Casimir bounds for spins 1/2 on a wheel of 10 with spokes to alternate sites

All 11 sites have spin s = 1/2. H = Σ J Sᵢ·Sⱼ over 15 bonds:
J = 4 on 1–11, 3–11, 5–11, 7–11, 9–11
J = 1 on 1–2, 1–10, 2–3, 3–4, 4–5, 5–6, 6–7, 7–8, 8–9, 9–10
Bound E₀, the lowest of its 2048 energies, by splitting H into solvable pieces.

Bounds are rounded outwards (lower ones down, upper ones up). Gaps, the slack and its shares come from the printed numbers.

If H is a sum of pieces, E₀ is at least the sum of their lowest eigenvalues. S(A) sums the spins on the sites A, so S(A)² = Σ s(s+1) + 2Σ Sᵢ·Sⱼ. Two such spins of sizes a and b, coupled to c (written a ⊗ b → c), have S(A)·S(B) = [c(c+1) − a(a+1) − b(b+1)]/2. Images are under the 10 symmetries generated by (2 10)(3 9)(4 8)(5 7) and (1 3)(4 10)(5 9)(6 8).

Minimizing each bond, E₀ ≥ −10×(1/2)×(1/2 + 1) − 5×4×(1/2)×(1/2 + 1) = −22.5. That would need S₁₁·S(1,3,5,7,9) = −5×0.75 = −3.75, below its minimum −1.75.

A star is a site with some of its neighbours. A linear program shares the couplings among stars:
  3 S₁₁·S(1,3,5,7,9) ≥ −3×(1/2)×(5/2 + 1) = −5.25
  S₁·S(2,10,11) ≥ −(1/2)×(3/2 + 1) = −1.25; likewise S₃·S(2,4,11), S₅·S(4,6,11), S₇·S(6,8,11) and S₉·S(8,10,11)
Pairs in several pieces get their full J: 3 + 1 = 4 on 1–11 (and pairs equivalent by symmetry). So E₀ ≥ −5.25 − 5×1.25 = −11.5. Bicliques such as S(1,3)·S(2,11) gain nothing.

Any state's mean energy bounds E₀ from above. A collinear state with 2, 4, 6, 8, 10, 11 down satisfies every bond and gives −5×1 − 10×0.25 = −7.5. In a coupled state Sᵢ acts as gᵢS(A) (projection theorem), with g = 1 at first. Joining A to B adds the energy K times the product S(A)·S(B), where K = Σ J gᵢgⱼ over the bonds between them:
  Align S(1,3,5,7,9) to 5/2: g = 1/5.
  Align S(2,4,6,8,10) to 5/2: g = 1/5.
  S(1,3,5,7,9) with S₁₁, 5/2 ⊗ 1/2 → 2: product (6 − 8.75 − 0.75)/2 = −1.75, K = 5×4×(1/5) = 4, energy −7; g scales by (8.75 − 1.75)/6 = 7/6 and −1/6.
  S(1,3,5,7,9,11) with S(2,4,6,8,10), 2 ⊗ 5/2 → 1/2: product (0.75 − 6 − 8.75)/2 = −7, K = 10×1×(1/5)×(7/30) = 7/15, energy −49/15.
So E₀ ≤ −7 − 49/15 = −154/15, with S = 1/2.

method | certified E₀ | relative gap to −10.785
15 bonds | ≥ −22.500 | 109%
+ 51 stars | ≥ −11.500 | 6.6%
+ 5 bicliques | ≥ −11.500 | 6.6%
+ mixtures of S(A)², S(B)², S(A)·S(B) on pairs, ≤ 6 connected sites, stars or bicliques (<0.1 s) | ≥ −11.500 | 6.6%
SDP, ⟨O†O⟩ ≥ 0 for O linear in the spins (9 moments, <0.1 s) | ≥ −22.501 | 109%
SDP, O quadratic (123 moments, 0.1 s) | ≥ −10.868 | 0.77%
collinear | ≤ −7.500 | 30%
coupled | ≤ −10.266 | 4.8%
diagonalization (blocks ≤ 165, <0.1 s) | −10.786 to −10.785 | 0

Uncertified ⟨Sᵢ·Sⱼ⟩, averaged over images, in the ground state (coupled state in brackets): −0.404 (−0.327) on 1–2, −0.337 (−0.350) on 1–11. The last split's slack, −10.785 + 11.5 = 0.715, divides among its pieces by how far their means in that state (from unrounded correlations) exceed their minima:
piece | mean | minimum | share with images
S₁·S(2,10,11) | −1.1455 | −1.25 | 73%
3 S₁₁·S(1,3,5,7,9) | −5.059 | −5.25 | 27%

Diagonalization finds S = 1/2 for the ground state. It puts other total spins, led by 3/2, above −9.948, so at least 0.837 higher.